Two bosons and an impurity in a one-dimensional trap

Two identical bosons A of mass 1 and an atom B of mass 6 move on a continuous line, each in a harmonic trap with ħ = ω = 1. Pairs repel by gδ(x − x′), with g(AA) = 2 and g(AB) = 3. E is the third level of even parity of the internal motion, without the centre of mass's ½.

Bounds are rounded outwards (lower ones down, upper ones up). Gaps come from the printed numbers.

In mass-scaled coordinates this is a plane oscillator, where a pair of reduced mass μ makes a δ line of strength γ = g√μ: 2√(1/2) = 1.4142 for AA and 3√(6/7) = 2.7775 for AB. Each ordering fills a wedge of angle φ, with cos²φ = (1/2) × (6/7)/1² = 3/7 (49.107°) for AAB and cos²φ = (6/7) × (6/7)/6² = 1/49 (81.787°) for ABA. Free levels are 1, 3, 3, 5, 5, 5, 7, 7, …, and hard cores on all three pairs give 3 + 180°/81.787° in ABA, so 3 ≤ E ≤ 5.201.

In the free states with (2, 0) and (0, 2) quanta along and across AA, √π V = 1.4142 × [[1, 0], [0, 1/2]] + 2 × 2.7775 × [[17/49, 18/49], [18/49, 41/98]] ≈ [[3.341, 2.041], [2.041, 3.031]], with eigenvalues 1.139 and 5.233, so first order estimates 3 + 5.233/√π = 5.952, beyond even the hard-core value.

Weinstein weakens each line by letting it act on only n Hermite modes. With G their free resolvent, each negative eigenvalue of 1/γ + G(ε) is a level lifted above ε. Take ε = 4.02 and the mode exp(−x²/2), which leaves 3.52 for the motion across. On one line G = Γ(−1.51)/2Γ(−1.01) = 0.01179. Between lines √π G = Σⱼ C(2j, j) 4⁻ʲ cos²ʲφ/(2j + 1 − ε):
AA and AB: −1/3.02 − (3/14)/1.02 + (27/392)/0.98 + (135/5488)/2.98 + 0.00922/4.98 + …, so the whole series gives G = −0.25957
AB and the other AB: −1/3.02 − (1/98)/1.02 + (3/19208)/0.98 + 2.66×10⁻⁶/2.98 + 4.74×10⁻⁸/4.98 + …, so G = −0.19237.
On AA and the normalized sum of the AB modes (whose coupling to AA gains √2), 1/γ + G = [[0.70711 + 0.01179, −0.36709], [−0.36709, 0.36004 + 0.01179 − 0.19237]], with eigenvalues −0.0063 and 0.905. Of three free levels under 4.02, two can stay, so E ≥ 4.02. At 4.07, [[0.748, −0.352], [−0.352, 0.212]] lifts zero of three, too few.

Rayleigh–Ritz with polynomials in each wedge's polar coordinates gives upper bounds. Gaps are relative to the shift from 3, about 1.54.
n | trial functions | lower | upper | gap | time
1 | hard cores | 4.02 | 5.21 | 77% | 40 ms
2 | 15 | 4.17 | 4.98 | 53% | 40 ms
4 | 45 | 4.512 | 4.537 | 1.6% | 60 ms
8 | 91 | 4.5319 | 4.5365 | 0.30% | 80 ms
16 | 191 | 4.5352 | 4.5365 | 0.084% | 0.15 s
32 | 305 | 4.53610 | 4.53646 | 0.023% | 0.33 s
So 4.53610 ≤ E ≤ 4.53646. Eight modes give 4.190 without AA (whose trial ⟨V⟩ is 0.149) and 3.487 without AB (whose trial ⟨V⟩ is 0.507).

The same methods enclose the other low levels of this symmetry.
level | free | bounds (lower at n = 8) | all cores hard
lowest | 1 | [2.6622, 2.6637] | 1 + 180°/81.787° ≈ 3.201 in ABA
second | 3 | [3.46606, 3.46620] | 1 + 180°/49.107° ≈ 4.665 in AAB
fourth | 5 | [5.40722, 5.40753] | 3 + 180°/49.107° ≈ 6.665 in AAB
fifth | 5 | [6.38381, 6.38395] | 5 + 180°/81.787° ≈ 7.201 in ABA
sixth | 5 | [6.4267, 6.4362] | 1 + 540°/81.787° ≈ 7.603 in ABA

Scaling all couplings:
g(AA), g(AB) | lower at n = 16 | upper
0.2, 0.3 | 3.275777 | 3.275801
1, 1.5 | 4.04654 | 4.04730
4, 6 | 4.88891 | 4.88975
20, 30 | 5.14381 | 5.14412